Levels of a sum of two powers, bounded by its classical partition function

In the continuum in three dimensions, H = −∇² + V(r) (ħ = 1, mass ½), with V(r) = r⁴ + √r. Bound the lowest level E for ℓ = 0, 1, 2, 7, 8, 9 and 10, from integrals of the Boltzmann factor e^(−tV). Errors, in brackets, are relative to the kinetic energy.

Bounds are rounded outwards (lower ones down, upper ones up). Errors come from the printed numbers, unless stated otherwise.

Dividing out r^ℓ makes each of these levels a ground state in D = 3 + 2ℓ dimensions. There the classical partition function is Z = cJ/t^(D/2), with J = ∫r^(D−1) e^(−tV) dr and c = 2^(1−D)/Γ(D/2). Golden–Thompson gives e^(−tE) ≤ Z for every t (Symanzik's bound). One can instead bound the kinetic energy by the density's entropy (log-Sobolev), and then use Gibbs' variational principle. That raises the bound to E ≥ (D ln(e/2) − ln Z)/t, which is exact for an oscillator. For comparison, Hardy's inequality gives E ≥ min[V + 0.25(D − 2)²/r²]. From above, ψ = e^(−tV/2) has the energy ⟨V⟩ + 0.25t²⟨V′²⟩, where V′ = 0.5/√r + 4r³. Integrals are enclosed in interval arithmetic, and errors are measured from the middle of a validated node count's interval.

For ℓ = 0, D = 3, c = 1/(2√π) and 4.7148 < E < 4.7149, with a kinetic energy near 2.61.
- Hardy's inequality gives the minimum of V + 0.25/r², at r ≈ 0.66, so E ≥ 1.57 (120%).
- Symanzik, at t = 0.87: J ≈ 0.1564 and ln Z ≈ −2.912, so E ≥ 3.34 (53%).
- Log-Sobolev, at t = 0.59: J ≈ 0.26118, so tE is at least about 0.9206 + 1.8166, and E ≥ 4.639 (2.9%). Numerically, Gibbs' step causes 70% of the unrounded error.
- The trial state, at t = 0.57: ⟨V⟩ ≈ 2.136 and ⟨V′²⟩ ≈ 34.704, so E ≤ 4.96 (9.4%).

The log-Sobolev bound in the other sectors:
ℓ | c | t | J | ln Z | lower
1 | 1/(12√π) | 0.53 | 0.2862 | −2.721 | 8.02 (2.6%)
2 | 1/(120√π) | 0.49 | 0.4601 | −3.639 | 11.81 (2.0%)
7 | 1/(518918400√π) | 0.38 | 76.23 | −8.081 | 34.99 (1.1%)
8 | 1/(17643225600√π) | 0.36 | 325.2 | −8.676 | 40.29 (0.97%)
9 | 1/(670442572800√π) | 0.35 | 1341.1 | −9.5792 | 45.78 (0.87%)
10 | 1/(28158588057600√π) | 0.34 | 6029 | −10.431 | 51.43 (0.82%)

The other two lower bounds, the trial state's upper bound, and the true level with its uncertified kinetic energy:
ℓ | Hardy | Symanzik | trial state | E between | ⟨T⟩
1 | 4.24 (81%) | 5.63 (52%) | 8.51 (7.6%) | 8.144 and 8.145 | 4.83
2 | 7.50 (61%) | 8.16 (52%) | 12.40 (6.0%) | 11.957 and 11.958 | 7.32
7 | 29.0 (27%) | 23.6 (51%) | 35.93 (3.1%) | 35.229 and 35.230 | 22.7
8 | 34.1 (25%) | 27.1 (51%) | 41.28 (2.8%) | 40.543 and 40.544 | 26.2
9 | 39.3 (23%) | 30.8 (51%) | 46.81 (2.6%) | 46.039 and 46.040 | 29.9
10 | 44.8 (20%) | 34.5 (51%) | 52.50 (2.4%) | 51.705 and 51.706 | 33.7

Hardy beats Symanzik for ℓ = 7, 8, 9 and 10, but never beats log-Sobolev here.